Is the CCSD density matrix that of any state? Borole (C₄H₅B) with C2–H2 and C3–H4 at 2.2 Å, (8e, 9o)

The model geometry is planar C2v, with these bond lengths in Å: C1–C2, C3–C4 1.34; C1–C4 1.49; B–C2, B–C3 1.58; C1–H1, C4–H5 1.08; C2–H2, C3–H4 1.08; B–H3 1.17. Angles: C3–B–C2 103°, H2–C2–B 130°, H1–C1–C2 127°. From there C2–H2 and C3–H4 are set to 2.2 Å, the pieces moving rigidly. H is the Coulomb Hamiltonian of 8 electrons in the 9 natural orbitals of a ¹A₁ CASSCF/6-31G solution, with 13 inner orbitals (8 a₁, 5 b₂) kept full. This finite model is defined by its integrals in double precision, and its lower bounds say nothing about the continuum.

Orbitals (C2v labels; main atomic weights; outer means beyond the valence shells):
1 (b₁): π(C–C); C1/C4 2p 57%, C2/C3 2p 37%
2 (a₂): π(C1–C2, C3–C4); C2/C3 2p 62%, C1/C4 2p 38%
3 (a₁): σ(C2–H2, C3–H4); H2/H4 1s 48%, C2/C3 2p 37%
4 (b₂): σ(C2–H2, C3–H4); H2/H4 1s 54%, C2/C3 2p 38%
5 (a₁): σ*(C2–H2, C3–H4); H2/H4 1s 52%, C2/C3 2p 31%
6 (b₂): σ*(C2–H2, C3–H4); H2/H4 1s 46%, C2/C3 2p 44%
7 (b₁): mixed π; C2/C3 2p 51%, C1/C4 2p 43%
8 (a₂): π*(C–C); C1/C4 2p 61%, C2/C3 2p 38%
9 (b₁): partly outer

The determinant Φ with occupations |222200000⟩ lies at −178.5344 hartree. E is H's lowest singlet eigenvalue, in millihartree (mEh) from there, and −E will be called the correlation energy. Which positivity conditions do the CCSD moments break, and does that take the CCSD energy below E?

Energy bounds are rounded outwards (lower ones down, upper ones up), and the Hartree–Fock, MP2, CCSD and CCSD(T) energies towards E. The bounds' gaps, and the percentages that follow, come from the printed numbers.

⟨H⟩ is linear in the one- and two-electron density matrices (the moments), so its minimum under conditions that every state obeys is a lower bound, here certified in interval arithmetic. The minimizing moments are called the optimum. With annihilators a, occupations n = a†a and their total N, ⟨B†B⟩ ≥ 0 for any linear combination B of monomials aa (D), a†a† (Q) or a†a (G). For aaa (T1) or a†aa (T2), the three-electron terms cancel in ⟨B†B + BB†⟩ ≥ 0. The moments are spin-invariant, and obey the sum rules ⟨X(N − 8)⟩ = ⟨XS_z⟩ = 0 for X = 1 or a†a.

Full CI (1,368 ¹A₁ functions) gives a state Ψ with the leading weights |222200000⟩ 0.623, |221111000⟩ 0.110, |222020000⟩ 0.036, |112200110⟩ 0.031, |220220000⟩ 0.027, |202200200⟩ 0.026. Ψ proves E ≤ −230.070 and is numerically exact, so a lower bound's gap to that is its own slack. MP2, CCSD (iterated from the CISD amplitudes) and CCSD(T) are floating-point values for the same H, on the restricted Hartree–Fock solution that Φ relaxes to. Its HOMO–LUMO gap is 0.39 hartree. In mEh from Φ, it lies at −0.417, MP2 at −125.080, CCSD at −229.952 and CCSD(T) at −231.010.

The CCSD moments are symmetrized matrix elements between its left (Λ) and right states. They obey the sum rules and give its energy, but since the two states differ, squares need not be positive. Like the optima, they are uncertified. In this selection, n with no arrow counts both spins, and S is an orbital's spin.
rounded mean of | Ψ | CCSD | DQG+T1+T2 | DQG
n₁ | 1.912 | 1.910 | 1.911 | 1.913
n₂ | 1.838 | 1.825 | 1.833 | 1.784
n₃ | 1.700 | 1.694 | 1.700 | 1.709
n₄ | 1.674 | 1.664 | 1.672 | 1.650
n₅ | 0.330 | 0.340 | 0.332 | 0.365
n₆ | 0.297 | 0.303 | 0.296 | 0.293
n₇ | 0.165 | 0.178 | 0.169 | 0.193
n₈ | 0.082 | 0.084 | 0.083 | 0.085
n₉ | 0.003 | 0.003 | 0.004 | 0.009
a†₅↑a†₅↓a₄↓a₄↑ | −0.196 | −0.214 | −0.198 | −0.238
a†₇↑a†₇↓a₂↓a₂↑ | −0.181 | −0.189 | −0.181 | −0.169
a†₅↑a†₅↓a₃↓a₃↑ | −0.171 | −0.153 | −0.170 | −0.157
S₅·S₆ | −0.093 | −0.111 | −0.092 | −0.087
S₃·S₄ | −0.093 | −0.110 | −0.092 | −0.087

An eigenvalue is the least value of a condition's mean square over B with coefficients of norm 1. For the CCSD moments:
condition | eigenvalue | its operator B
D | −0.0029 | 0.64 a₇↓a₅↑ − 0.64 a₇↑a₅↓ − 0.27 a₈↓a₆↑ + 0.27 a₈↑a₆↓ + 0.11 a₄↓a₂↑ + …
Q | −0.0030 | 0.65 a†₂↑a†₄↓ − 0.65 a†₂↓a†₄↑ − 0.26 a†₁↑a†₃↓ + 0.26 a†₁↓a†₃↑ + 0.11 a†₅↑a†₇↓ + …
G | −0.0041 | 0.47 a†₃↑a₆↑ + 0.47 a†₃↓a₆↓ − 0.41 a†₂↑a₇↑ − 0.41 a†₂↓a₇↓ + 0.19 a†₄↑a₅↑ + …
T1 | −0.0025 | 0.67 a₉↑a₄↓a₂↑ − 0.63 a₉↑a₄↑a₂↓ + 0.25 a₉↑a₃↑a₁↓ − 0.24 a₉↑a₃↓a₁↑ + 0.11 a₉↑a₇↓a₅↑ + …
T2 | −0.022 | 0.35 n₅↓a₄↑ + 0.33 n₅↑a₄↑ + 0.31 n₆↑a₄↑ + 0.30 n₆↓a₄↑ − 0.29 a†₄↓a₅↓a₅↑ + …

CCSD violates D, for example on orbitals 3 [σ(C2–H2, C3–H4)] and 5, 6 [σ*(C2–H2, C3–H4)]. Take B₁ = a₃↓a₃↑, B₂ = a₅↓a₅↑ and B₃ = a₆↓a₆↑.
rounded mean of | Ψ | CCSD
B₁†B₁ = n₃↑n₃↓ | 0.7799 | 0.7619
B₂†B₂ = n₅↑n₅↓ | 0.0948 | 0.0840
B₃†B₃ = n₆↑n₆↓ | 0.0788 | 0.0665
B₁†B₂ = a†₃↑a†₃↓a₅↓a₅↑ | −0.1708 | −0.1528
B₁†B₃ = a†₃↑a†₃↓a₆↓a₆↑ | −0.1689 | −0.1869
B₂†B₃ = a†₅↑a†₅↓a₆↓a₆↑ | 0.0618 | 0.0734
For B = B₁ − 5B₂ + 8B₃, the last column gives ⟨B†B⟩ = 0.7619 + 25×0.0840 + 64×0.0665 + 10×0.1528 − 16×0.1869 − 80×0.0734 = −0.2165, against 2.2547 in Ψ.

CCSD violates Q, for example on orbitals 3, 4 [σ(C2–H2, C3–H4)] and 6 [σ*(C2–H2, C3–H4)]. Take B₁ = a†₆↑a†₆↓, B₂ = a†₄↑a†₄↓ and B₃ = a†₃↑a†₃↓.
rounded mean of | Ψ | CCSD
B₁†B₁ = (1−n₆↑)(1−n₆↓) = 1 − n₆↑ − n₆↓ + n₆↑n₆↓ | 0.7819 | 0.7639
B₂†B₂ = (1−n₄↑)(1−n₄↓) = 1 − n₄↑ − n₄↓ + n₄↑n₄↓ | 0.0932 | 0.0824
B₃†B₃ = (1−n₃↑)(1−n₃↓) = 1 − n₃↑ − n₃↓ + n₃↑n₃↓ | 0.0804 | 0.0681
B₁†B₂ = a₆↓a₆↑a†₄↑a†₄↓ = a†₄↑a†₄↓a₆↓a₆↑ | −0.1675 | −0.1493
B₁†B₃ = a₆↓a₆↑a†₃↑a†₃↓ = a†₃↑a†₃↓a₆↓a₆↑ | −0.1689 | −0.1869
B₂†B₃ = a₄↓a₄↑a†₃↑a†₃↓ = a†₃↑a†₃↓a₄↓a₄↑ | 0.0620 | 0.0736
For B = B₁ − 5B₂ + 7B₃, the last column gives ⟨B†B⟩ = 0.7639 + 25×0.0824 + 49×0.0681 + 10×0.1493 − 14×0.1869 − 70×0.0736 = −0.1148, against 2.0219 in Ψ.

CCSD violates G, for example on orbitals 2 [π(C1–C2, C3–C4)], 4 [σ(C2–H2, C3–H4)], 5 [σ*(C2–H2, C3–H4)] and 7 [mixed π]. Take B₁ = a†₅↑a₂↑, B₂ = a†₅↓a₂↓ and B₃ = a†₄↑a₇↑.
rounded mean of | Ψ | CCSD
B₁†B₁ = n₂↑(1−n₅↑) = n₂↑ − n₂↑n₅↑ | 0.7708 | 0.7493
B₂†B₂ = n₂↓(1−n₅↓) = n₂↓ − n₂↓n₅↓ | 0.7708 | 0.7493
B₃†B₃ = (1−n₄↑)n₇↑ = n₇↑ − n₄↑n₇↑ | 0.0166 | 0.0065
B₁†B₂ = a†₂↑a₅↑a†₅↓a₂↓ = −a†₂↑a†₅↓a₅↑a₂↓ | 0.0023 | 0.0043
B₁†B₃ = a†₂↑a₅↑a†₄↑a₇↑ = a†₂↑a†₄↑a₇↑a₅↑ | −0.0175 | −0.0281
B₂†B₃ = a†₂↓a₅↓a†₄↑a₇↑ = a†₂↓a†₄↑a₇↑a₅↓ | −0.0533 | −0.0688
For B = B₁ + 2B₂ + 19B₃, the last column gives ⟨B†B⟩ = 0.7493 + 4×0.7493 + 361×0.0065 + 4×0.0043 − 38×0.0281 − 76×0.0688 = −0.1864, against 5.1400 in Ψ.

CCSD violates T1, for example on orbitals 3, 4 [σ(C2–H2, C3–H4)], 6 [σ*(C2–H2, C3–H4)] and 9 [partly outer]. Take B₁ = a₉↑a₆↓a₆↑, B₂ = a₉↑a₄↓a₄↑ and B₃ = a₉↑a₃↓a₃↑ (braces are anticommutators).
rounded mean of | Ψ | CCSD
{B₁†, B₁} = n₆↑n₆↓n₉↑ + (1−n₆↑)(1−n₆↓)(1−n₉↑) = 1 − n₆↑ − n₆↓ − n₉↑ + n₆↑n₆↓ + n₆↑n₉↑ + n₆↓n₉↑ | 0.7811 | 0.7629
{B₂†, B₂} = n₄↑n₄↓n₉↑ + (1−n₄↑)(1−n₄↓)(1−n₉↑) | 0.0941 | 0.0835
{B₃†, B₃} = n₃↑n₃↓n₉↑ + (1−n₃↑)(1−n₃↓)(1−n₉↑) | 0.0811 | 0.0691
{B₁†, B₂} = [n₉↑ + (1−n₉↑)]a†₆↑a†₆↓a₄↓a₄↑ = a†₆↑a†₆↓a₄↓a₄↑ | −0.1675 | −0.1493
{B₁†, B₃} = [n₉↑ + (1−n₉↑)]a†₆↑a†₆↓a₃↓a₃↑ = a†₆↑a†₆↓a₃↓a₃↑ | −0.1689 | −0.1869
{B₂†, B₃} = [n₉↑ + (1−n₉↑)]a†₄↑a†₄↓a₃↓a₃↑ = a†₄↑a†₄↓a₃↓a₃↑ | 0.0620 | 0.0736
For B = B₁ − 5B₂ + 8B₃, the last column gives ⟨B†B + BB†⟩ = 0.7629 + 25×0.0835 + 64×0.0691 + 10×0.1493 − 16×0.1869 − 80×0.0736 = −0.1126, against 2.3366 in Ψ.

CCSD violates T2, for example on orbitals 3, 4 [σ(C2–H2, C3–H4)], 6 [σ*(C2–H2, C3–H4)] and 9 [partly outer]. Take B₁ = a†₉↓a₃↓a₃↑, B₂ = a†₉↓a₄↓a₄↑ and B₃ = a†₉↓a₆↓a₆↑.
rounded mean of | Ψ | CCSD
{B₁†, B₁} = n₃↑n₃↓(1−n₉↓) + (1−n₃↑)(1−n₃↓)n₉↓ = n₉↓ + n₃↑n₃↓ − n₃↑n₉↓ − n₃↓n₉↓ | 0.7791 | 0.7609
{B₂†, B₂} = n₄↑n₄↓(1−n₉↓) + (1−n₄↑)(1−n₄↓)n₉↓ | 0.7664 | 0.7451
{B₃†, B₃} = n₆↑n₆↓(1−n₉↓) + (1−n₆↑)(1−n₆↓)n₉↓ | 0.0796 | 0.0675
{B₁†, B₂} = [(1−n₉↓) + n₉↓]a†₃↑a†₃↓a₄↓a₄↑ = a†₃↑a†₃↓a₄↓a₄↑ | 0.0620 | 0.0736
{B₁†, B₃} = [(1−n₉↓) + n₉↓]a†₃↑a†₃↓a₆↓a₆↑ = a†₃↑a†₃↓a₆↓a₆↑ | −0.1689 | −0.1869
{B₂†, B₃} = [(1−n₉↓) + n₉↓]a†₄↑a†₄↓a₆↓a₆↑ = a†₄↑a†₄↓a₆↓a₆↑ | −0.1675 | −0.1493
For B = 3B₁ + 2B₂ + 12B₃, the last column gives ⟨B†B + BB†⟩ = 9×0.7609 + 4×0.7451 + 144×0.0675 + 12×0.0736 − 72×0.1869 − 48×0.1493 = −0.1915, against 2.0831 in Ψ.

The lower bounds L are:
conditions | L | gap over −E | seconds
DQ | −1655.106 | 619% | 0.1
DQG | −245.419 | 6.7% | 0.1
DQG+T1 | −237.336 | 3.2% | 0.6
DQG+T1+T2 | −230.922 | 0.37% | 3.1
Each comes with an identity ⟨H⟩ − L = a sum of squares, which holds for any moments that obey the sum rules. Split by condition, the certificates found give, in mEh:
certificate | moments | D | Q | G | T1 | T2 | rounding | ⟨H⟩ − L
DQ | Ψ | 906.278 | 518.758 | – | – | – | 0.000 | 1425.036
DQ | CCSD | 907.392 | 517.762 | – | – | – | 0.000 | 1425.154
DQG | Ψ | 3.285 | 0.875 | 11.189 | – | – | 0.000 | 15.349
DQG | CCSD | 2.820 | 0.703 | 11.944 | – | – | 0.000 | 15.467
DQG+T1 | Ψ | 1.151 | 0.027 | 3.246 | 2.841 | – | 0.001 | 7.266
DQG+T1 | CCSD | 0.705 | −0.124 | 4.322 | 2.481 | – | 0.000 | 7.384
DQG+T1+T2 | Ψ | 0.017 | 0.027 | 0.224 | 0.021 | 0.563 | 0.000 | 0.852
DQG+T1+T2 | CCSD | −0.160 | −0.244 | 0.609 | 0.045 | 0.719 | 0.001 | 0.970

CCSD is at least 0.118 mEh above E (about 0.051% of −E), although no state has its moments. Only DQG+T1+T2 shows that CCSD(T) is below E, and puts it at least 0.088 mEh below (about 0.038% of −E). MP2 is at least 104.990 mEh above E (about 46% of −E).